Adding strictly correlated electrons to 7 sites of a square lattice

A finite lattice model has any number of electrons, at most one per site. The sites are A (0,0), B (0,1), C (1,1), D (0,2), E (1,2), F (1,3), G (2,3):

  A
  B C
  D E
    F G

The gate-screened pair energy 100(1/r − 1/√(r² + 4)) is rounded to w = 55, 30, 15, 11, 6, 5, 3 at squared distances r² = 1, 2, 4, 5, 8, 10, 13. For 0 ≤ x ≤ 0.4 the mean occupations are ρ = A x, B 0.6 + x, C 0.9, D 0.9, E 0.9, F 0.3 + x, G x. A plan is a mixture of configurations (lists of occupied sites) with these means, and V(x) is the least mean repulsion of any plan.

The pair energies are
   B  C  D  E  F  G
A 55 30 15 11  5  3
B    55 55 30 11  6
C       30 55 15 11
D          55 30 11
E             55 30
F                55

Lower bounds. For a potential u on the sites, let c be the least of repulsion minus summed u over the 128 configurations. Averaging over a plan gives V(x) ≥ c + Σ u_i ρ_i(x), a line of slope u_A + u_B + u_F + u_G. Each u below is optimal at the stated x, and a configuration that attains c is in brackets.
1. At x = 0, u = (56, 140, 144, 159, 184, 100, 51) has c = 196 − 543 = −347 (ACDE) and Σuρ = 552.3 + 347x, so V ≥ 205.3 + 347x.
2. At x = 0.4, u = (114, 204, 183, 183, 204, 139, 86) has c = 452 − 974 = −522 (ABCDEG) and Σuρ = 677.1 + 543x, so V ≥ 155.1 + 543x.
3. Lines 1 and 2 cross at x ≈ 0.26, where u = (101, 191, 170, 170, 195, 111, 58) has c = 322 − 768 = −446 (ABCEF) and Σuρ = 629.4 + 461x, so V ≥ 183.4 + 461x.
4. Lines 1 and 3 cross at x ≈ 0.19, where u = (61, 148, 152, 167, 192, 108, 58) has c = 301 − 680 = −379 (ACDEF) and Σuρ = 581.1 + 375x, so V ≥ 202.1 + 375x.
5. Lines 2 and 3 cross at x ≈ 0.35, where u = (105, 195, 174, 174, 195, 111, 58) has c = 301 − 759 = −458 (ABCDF) and Σuρ = 639 + 469x, so V ≥ 181 + 469x.
6. Lines 1 and 4 cross at x ≈ 0.11, where u = (60, 144, 148, 163, 188, 104, 55) has c = 251 − 614 = −363 (ACDEG) and Σuρ = 566.7 + 363x, so V ≥ 203.7 + 363x.
7. Lines 3 and 4 cross at x ≈ 0.22, where u = (86, 176, 155, 170, 195, 111, 58) has c = 322 − 738 = −416 (ABDEF) and Σuρ = 606.9 + 431x, so V ≥ 190.9 + 431x.

Upper bounds. At both ends, and wherever the highest line changes, a plan attains it:
x = 0: 0.4 CDE + 0.3 BCDE + 0.1 BCDF + 0.1 BCEF + 0.1 BDEF costs 0.4·140 + 0.3·280 + 0.1·196 + 0.1·221 + 0.1·236 = 205.3.
Lines 1 and 6, x = 1.6/16 = 0.1: 0.4 BCDE + 0.2 CDEF + 0.1 ACDE + 0.1 BCDF + 0.1 BCEF + 0.1 BDEG costs 0.4·280 + 0.2·240 + 0.1·196 + 0.1·196 + 0.1·221 + 0.1·187 = 240.
Lines 6 and 4, x = 1.6/12 = 2/15: 13/30 BCDE + 2/15 ACDEG + 2/15 CDEF + 0.1 BCDF + 0.1 BCEF + 0.1 BDEF costs (13/30)·280 + (2/15)·251 + (2/15)·240 + 0.1·196 + 0.1·221 + 0.1·236 = 252.1.
Lines 4 and 7, x = 11.2/56 = 0.2: 0.3 BCDE + 0.2 ACDEF + 0.2 BCDEG + 0.1 BCDF + 0.1 BCEF + 0.1 BDEF costs 0.3·280 + 0.2·301 + 0.2·338 + 0.1·196 + 0.1·221 + 0.1·236 = 277.1.
Lines 7 and 3, x = 7.5/30 = 0.25: 0.25 BCDEG + 0.2 BCDE + 0.15 ACDEF + 0.1 ABDEF + 0.1 BCDEF + 0.1 BCDF + 0.1 BCEF costs 0.25·338 + 0.2·280 + 0.15·301 + 0.1·322 + 0.1·391 + 0.1·196 + 0.1·221 = 298.65.
Lines 3 and 5, x = 2.4/8 = 0.3: 0.3 BCDEG + 0.2 BCDEF + 0.1 ABCEF + 0.1 ABDEF + 0.1 ACDEF + 0.1 BCDE + 0.1 BCDF costs 0.3·338 + 0.2·391 + 0.1·322 + 0.1·322 + 0.1·301 + 0.1·280 + 0.1·196 = 321.7.
Lines 5 and 2, x = 25.9/74 = 0.35: 0.35 BCDEG + 0.3 BCDEF + 0.1 ABCDF + 0.1 ABCEF + 0.1 ABDEF + 0.05 ACDEF costs 0.35·338 + 0.3·391 + 0.1·301 + 0.1·322 + 0.1·322 + 0.05·301 = 345.15.
x = 0.4: 0.4 BCDEF + 0.2 BCDEG + 0.1 ABCDEG + 0.1 ABCDFG + 0.1 ABCEF + 0.1 ABDEF costs 0.4·391 + 0.2·338 + 0.1·452 + 0.1·387 + 0.1·322 + 0.1·322 = 372.3.
Mixing neighbouring plans attains it in between, so V is exact throughout. Its greatest sag below its end-to-end chord is 11.7, and relative to that the largest gap was 62% with 2 lines, 19% with 3 and 8.3% with 4 to 6.

At a kink two potentials are optimal, so their difference stops a combination of counts n from fluctuating:
x | slope | in every optimal plan
0.1 | 347 → 363 | n(ABCDEFG) = 4
2/15 | 363 → 375 | 4n(BCDEF) + 3n(G) + n(A) = 16, and also n(ABCDEF) = 4
0.2 | 375 → 431 | 28n(B) + 25n(A) + 3n(CDEF) = 37, and also n(AB) = 1
0.25 | 431 → 461 | n(ABC) = 2
0.3 | 461 → 469 | n(ABCD) = 3
0.35 | 469 → 543 | 28n(FG) + 9n(ABCDE) = 64
For any bias b between 469 and 543, V(x) − bx is least at x = 0.35. Of the slope's overall rise of 196, the kinks where the total number is sharp carry 16 at x = 0.1 (four electrons) and 74 at x = 0.35 (five electrons).